A band-filling lower bound for the Kondo lattice model on the stacked kagome lattice at n = 1/3

Spin-½ electrons move on an infinite three-dimensional lattice with sites A, B and C in each cell. Each site i also has a localized spin ½, labelled i′. Each cell's bonds, with the far end's cell offset in brackets, are of two types:
  α: A–B, A–C, B–C, B–A(1,0,0), C–A(0,1,0), B–C(1,−1,0), with t = 1
  β (between layers): A–A(0,0,1), B–B(0,0,1), C–C(0,0,1), with t = 0.25
Each site has six bonds.

  H = −Σ_bonds t T_ij + Σ_sites J_K S_i·S_i′,

with T_ij = Σ_σ (c†_iσ c_jσ + h.c.), n_i = n_i↑ + n_i↓ and S_i the spin at i. Here J_K = 3. There are n = 1/3 electrons per site, or 1 per cell, and e is the ground-state energy per site. How well does Pauli's principle for composite fermions bound e?

Bounds are rounded outwards (lower ones down, upper ones up). Gaps and percentages come from the printed numbers.

All sites are equivalent, so a ground state averaged over lattice symmetries and spin rotations has ⟨n_iσ⟩ = 1/6. Let F_i = (S_i′·σ)c_i, with σ the Pauli matrices, and y = S_i·S_i′. Summed over spin, c†F = 2y and F†F = (3/4)n_i − 2y. The mean anticommutators are 1 for c and 3/4 − 2⟨y⟩ for F, with no cross term, and ⟨y⟩ ≥ −1/4 makes the latter at most 5/4. For any μ and λ, H − (μ − 3λ/4)N is a quadratic form in (c, F), and each level ε of the hopping matrix gives it the block [[ε − μ, 0.75 + λ/2], [0.75 + λ/2, λ]]. Since 0 ≤ A†A ≤ {A, A†} for any sum A of these operators, the matching block of occupations lies between 0 and diag(1, 5/4). Its least energy f is the sum of the negative eigenvalues of that diagonal matrix times the form's block. They solve E² − τE + D = 0, with τ the product's trace and D its determinant. With both spins,
  e ≥ (1/3)μ − 0.25λ + 2 avg f(ε),
where avg is the mean over the levels.

At wave vector k the levels solve ε³ + (1.5 cos k₃)ε² − (5.625 + 2 cos k₁ + 2 cos k₂ + 2 cos(k₁ − k₂) − 0.375 cos 2k₃)ε + 4 + 4 cos k₁ + 4 cos k₂ − 2.90625 cos k₃ − 0.5 cos(k₁ + k₃) − 0.5 cos(k₁ − k₃) + 4 cos(k₁ − k₂) − 0.5 cos(k₂ + k₃) − 0.5 cos(k₂ − k₃) − 0.5 cos(k₁ − k₂ + k₃) − 0.5 cos(k₁ − k₂ − k₃) + 0.03125 cos 3k₃ = 0. Let w sum the products of t over the walks of j steps from A to each site. By j:
    1: 1 on B(−1,0,0), C(0,−1,0), B, C; 0.25 on A(0,0,−1), A(0,0,1). Σw² = 4.125.
    2: 4.125 on A; 1 on 12 sites; 0.5 on 8 sites; 0.0625 on A(0,0,−2), A(0,0,2). Σw² = 3971/128.
The moment M_j = avg ε^j is (−1)^j w at the start, and M_2j = Σw². These and longer walks give M_1 = 0, M_2 = 4.125, M_3 = −4, M_4 = 3971/128, M_5 = −65, M_6 ≈ 317.91, M_7 ≈ −944.78 and M_8 ≈ 3974.5. Numbers marked ≈ are rounded from exact fractions, which the later steps use.

A site's |t| add up to 4.5, so x = ε/4.5 lies in [−1, 1], and any polynomial p(x) ≤ f there gives a bound. It suffices that p ≤ 0, p ≤ τ and p² − τp + D ≥ 0, which exact root isolation confirms. The mean of x^j is M_j/4.5^j, shown rounded where it is long.
  μ = −2.5, λ = 0.2: τ = ε + 2.75, D = 0.25ε − 0.278125, p = −1.381x² + 0.839x − 0.128, and −53/60 + 2(−0.128 − 1.381 × 11/54) gives e ≥ −1.7020.
  μ = −3.1, λ = 0.2: τ = ε + 3.35, D = 0.25ε − 0.128125, p = −0.272x⁴ + 0.653x³ − 0.661x² + 0.292x − 0.047, and −13/12 + 2(−0.047 − 0.661 × 11/54 + 0.653 × (−32/729) − 0.272 × 0.075655) gives e ≥ −1.5452.
  μ = −3.1, λ = 0.3: τ = ε + 3.475, D = 0.375ε + 0.15, p = −0.072x⁶ − 0.573x⁵ − 0.279x⁴ + 1.193x³ − 0.723x² + 0.161x − 0.013, and −133/120 + 2(−0.013 − 0.723 × 11/54 + 1.193 × (−32/729) − 0.279 × 0.075655 − 0.573 × (−0.035225) − 0.072 × 0.038285) gives e ≥ −1.5410.
For the last, with each entry rounded from its exact value:
ε | τ | D | roots | f | p
−4.5 | −1.025 | −1.538 | −1.854, 0.829 | −1.854 | −1.868
−3.375 | 0.100 | −1.116 | −1.007, 1.107 | −1.007 | −1.009
−2.25 | 1.225 | −0.694 | −0.421, 1.646 | −0.421 | −0.424
−1.125 | 2.350 | −0.272 | −0.110, 2.460 | −0.110 | −0.118
0 | 3.475 | 0.150 | 0.044, 3.431 | 0 | −0.013
1.125 | 4.600 | 0.572 | 0.128, 4.472 | 0 | −0.001
2.25 | 5.725 | 0.994 | 0.179, 5.546 | 0 | −0.001
3.375 | 6.850 | 1.416 | 0.213, 6.637 | 0 | −0.033
4.5 | 7.975 | 1.838 | 0.237, 7.738 | 0 | −0.306

Upper bounds come from trial states. Uncorrelated sites, filled at random so as to minimize just the on-site terms, have energy −0.75. A Fermi sea among frozen local spins (hardly any net spin) gives e ≤ −1.1577. Separate rods holding 5/9 of the bonds, in matrix-product states of bond dimension 120, give e ≤ −1.3513. A gap is the distance from a lower bound to −1.3513, relative to the energy −0.75 + 1.3513 = 0.6013 gained over the uncorrelated sites.

Higher degrees use longer walks:
highest degree allowed | μ | λ | lower bound | gap | seconds
2 | −2.5 | 0.2 | −1.7020 | 58% | 0.3
4 | −3.1 | 0.2 | −1.5452 | 32% | 0.3
6 | −3.1 | 0.3 | −1.5410 | 32% | 0.3
8 | −3.02 | 0.22 | −1.5340 | 30% | 0.3
12 | −3.04 | 0.24 | −1.5315 | 30% | 0.4
16 | −3.04 | 0.24 | −1.5309 | 30% | 0.7
24 | −3.04 | 0.24 | −1.5303 | 30% | 1

Bounding the two parts of H separately gives −1.0869 for the free band (at degree 24) and −0.75 for the on-site term, or −1.8369 together, a gap of 81%. The table's last row closes 63% of that. With λ = 0, which leaves out the identity for F†F, degree 24 gives −1.7105 in place of −1.5303.

Anderson's bound instead spreads one cell of H − μN over equivalent terms of an operator h on the sites A000 B000 C000 A001, numbered from 1, and takes its lowest level over all particle numbers. Sites are named by position, so B100 is site B of cell (1,0,0). The best weights, at μ = −3.83, round to
  h = −4.39(T_12 + T_13)/2 − 1.61 T_23 − 0.75 T_14 + 3.4 S_1·S_1′ + 5.53(S_2·S_2′ + S_3·S_3′)/2 + 0.07 S_4·S_4′ + 4.65 n_1 + 6.65(n_2 + n_3)/2 + 0.19 n_4.
With 0, 1, 2, … electrons the lowest levels are about 0.00, −1.841, −1.837, −1.68, −1.07, 2.07, 7.54, 14.22, 22.98. The proved minimum gives e ≥ [−1.8406 − 3.83]/3 = −1.8902. A separate certificate, not shown, has less rounded coefficients, and its own minimum over all particle numbers gives −1.8898.
Below, J_K varies, and new upper bounds are from mean-field states or uncorrelated sites.
J_K | separate parts | degree 24 | cluster | upper bound
0.75 | −1.2744 | −1.1363 | −1.5607 | −1.0841
1.5 | −1.4619 | −1.2443 | −1.6491 | −1.0995
3 | −1.8369 | −1.5303 | −1.8898 | −1.3513
6 | −2.5869 | −2.2105 | −2.5015 | −1.5000
12 | −4.0869 | −3.6719 | −3.8814 | −3.0000
The cluster never beats the degree-24 bound here.

Result: −1.5303 ≤ e ≤ −1.3513, a gap of 30%. The lower bound comes from band filling at degree 24, by a separate certificate that is not shown. The best mean-field energy found, −1.1577, is too high by 0.1936 to 0.3726.